Eleven protons in the 0i13/2 shell with a 1/r repulsion: bounds on the lowest I = 15/2 level

Eleven protons occupy one j = 13/2 orbit, a finite basis of 14 states. In MeV,
H = 2 n₀ + 1.76 n₂ + 1.59 n₄ + 1.49 n₆ + 1.43 n₈ + 1.41 n₁₀ + 1.47 n₁₂,
where n_J counts the pairs of angular momentum J = 0, 2, …, 12. The pair energies are the matrix elements of 1/r between oscillator orbitals, scaled and rounded. Bound E, the lowest of the two levels with total spin I = 15/2.

Bounds are rounded outwards (lower ones down, upper ones up), and the certificate's collected terms down. Gaps and percentages come from the printed numbers.

⟨H⟩ depends only on the mean n_J ≥ 0, so minimizing it under any conditions that every state obeys bounds E from below. There are 11·10/2 = 55 pairs, so E ≥ 55·1.41 = 77.55. Written as a sum over pairs, I² fixes X = 6 n₂ + 20 n₄ + 42 n₆ + 72 n₈ + 110 n₁₀ + 156 n₁₂ at I(I + 1) + 11·9·j(j + 1) = 255/4 + 19305/4 = 4890. These sum rules give 78.160, at n₈ = 580/19 and n₁₀ = 465/19.

The square of the rank-k multipole operator (k = 2, …, 13) can't be negative. Recoupled into pairs, it is G_k = 11 + 2 Σ R_k(J) n_J ≥ 0, with R_k(J) = −14{13/2 13/2 J; 13/2 13/2 k} (a 6j symbol). The three holes form pairs too. In a channel of w = 2J + 1 states, reordering the operators counts h_J = n_J + w(1 − 2·11/14) ≥ 0 of them, so n₀ ≥ 4/7, n₂ ≥ 20/7, n₄ ≥ 36/7, n₆ ≥ 52/7, n₈ ≥ 68/7, n₁₀ ≥ 12 and n₁₂ ≥ 100/7. With v particles unpaired (the seniority), the quasi-spin Casimir gives n₀ = (11 − v)(5 − v)/28. Only v = 3 occurs here, so n₀ = 4/7.

Of these 20 inequalities the minimum violates nine. Each step imposes the violated one that raises the bound most. Only the closest runners-up are named, and bounds come from the unrounded minima.
1. G₂ = 11 + (260 n₀ + 213 n₂ + 115 n₄ − 6 n₆ − 106 n₈ − 125 n₁₀ + 13 n₁₂)/130 is −37.4 there. Imposing G₂ ≥ 0 gives E ≥ 80.698, at n₆ = 525/19, n₁₀ = 270/23 and n₁₂ ≈ 15.63. In its place, n₁₂ ≥ 100/7 would give 79.761, n₂ ≥ 20/7 would give 79.004 and n₄ ≥ 36/7 would give 78.842.
2. Imposing n₂ ≥ 20/7 gives E ≥ 81.115, at n₂ = 20/7, n₆ ≈ 21.88, n₁₀ ≈ 16.67 and n₁₂ ≈ 13.59. In its place, G₄ (which was −18) would give 81.059, G₁₁ (which was −12) would give 80.938 and n₀ ≥ 4/7 would give 80.904.
3. Imposing n₀ ≥ 4/7 gives E ≥ 81.321, at n₀ = 4/7, n₂ = 20/7, n₆ ≈ 20.62, n₁₀ ≈ 17.87 and n₁₂ ≈ 13.09. In its place, n₄ ≥ 36/7 would give 81.275.
4. Imposing n₄ ≥ 36/7 gives E ≥ 81.481, at n₀ = 4/7, n₂ = 20/7, n₄ = 36/7, n₆ ≈ 12.50, n₁₀ ≈ 22.79 and n₁₂ ≈ 11.14. In its place, G₁₁ (which was −5.9) would give 81.431.
5. Imposing n₁₂ ≥ 100/7 gives E ≥ 81.482, at n₀ = 4/7, n₂ = 20/7, n₄ = 36/7, n₆ ≈ 6.55, n₈ ≈ 14.45, n₁₀ ≈ 11.15 and n₁₂ = 100/7. In its place, n₈ ≥ 68/7 would give 81.482.
6. Imposing n₁₀ ≥ 12 gives E ≥ 81.530, at n₀ = 4/7, n₂ = 20/7, n₄ = 36/7, n₆ = 267/35, n₈ = 438/35, n₁₀ = 12 and n₁₂ = 100/7. In its place, n₆ ≥ 52/7 would give 81.521.
Now all 20 hold, and G₂ is no longer tight. For a certificate, subtract the conditions with rounded multipliers, collect terms, and give all 55 pairs the lowest coefficient:
H ≥ H − 0.198 h₂ − 0.426 h₀ − 0.056 h₄ − 0.208 h₁₂ − 0.056 h₁₀ + 0.002 (X − 4890)
≥ −5.03943 + 1.57400 n₀ + 1.57400 n₂ + 1.57400 n₄ + 1.57400 n₆ + 1.57400 n₈ + 1.57400 n₁₀ + 1.57400 n₁₂
≥ −5.03943 + 55·1.57400 ≥ 81.530.
Leaving out one group at a time, the linear program falls to 81.184 without the hole pairs, and can spare seniority, the even-rank G_k or the odd-rank G_k.

Trial states in this sector bound E from above. One of greatest G₂, with n_J ≈ 0.57, 3.57, 5.50, 8.23, 9.84, 12.00, 15.28, gives E ≤ 81.900. The best I = 15/2 vector in 12 determinants (10 ms), with n_J ≈ 0.57, 2.86, 5.24, 8.19, 11.28, 12.55, 14.30, gives E ≤ 81.572. The best vector's excess of 0.042 MeV over 81.530 comes from the certificate's terms (multiplier times value in the unrounded state), led by 0.056·0.555 for h₁₀ (74%), 0.056·0.0993 for h₄ (13%), 0.208·0.0142 for h₁₂ (7%) and 0.198·0.00439 for h₂ (2%). The other 4% is rounding.

For O of the form a†a†a† (T1) or a†a†a (T2), the three-body terms of O†O + OO† ≥ 0 cancel, which leaves 34 matrix conditions on the n_J, of size ≤ 7. Step 6 violates four, above all T2 at rank 11/2. With all 34, a minimum (uncertified) has n_J ≈ 0.57, 2.86, 5.14, 7.80, 12.21, 12.13, 14.29.
conditions | E ≥ | gap | time
sum rules | 78.160 | 578% | <1 ms
linear program | 81.530 | 7.1% | 2 ms
+ T1 | 81.530 | 7.1% | 20 ms
+ T2 | 81.538 | 5.8% | 60 ms
Gaps to the upper bound are shares of the 0.59 MeV spread of the pair energies. So 81.538 ≤ E ≤ 81.572 MeV, with the lower bound from the T2 row, whose own certificate isn't printed.

Nearby spins have these numbers of levels, two lower bounds and upper bound.
I | levels | linear program | + T1, T2 | E ≤
7/2 | 1 | 81.626 | 81.626 | 81.765
9/2 | 2 | 81.608 | 81.608 | 81.629
11/2 | 2 | 81.586 | 81.586 | 81.704
13/2 | 2 | 81.560 | 81.560 | 81.797
15/2 | 2 | 81.530 | 81.538 | 81.572
17/2 | 2 | 81.512 | 81.524 | 81.641
19/2 | 1 | 81.502 | 81.511 | 81.711
21/2 | 2 | 81.491 | 81.497 | 81.514
A further trial vector, of unrestricted spin, puts the ground state at or below 81.507. Run on all 15 possible spins, listed or not, the linear program leaves 19/2 ≤ I ≤ 27/2 for it, the least bound among the rest being 81.512 at I = 29/2. Adding T1 and T2 leaves 21/2 ≤ I ≤ 27/2, the least bound among the rest being 81.511 at I = 19/2.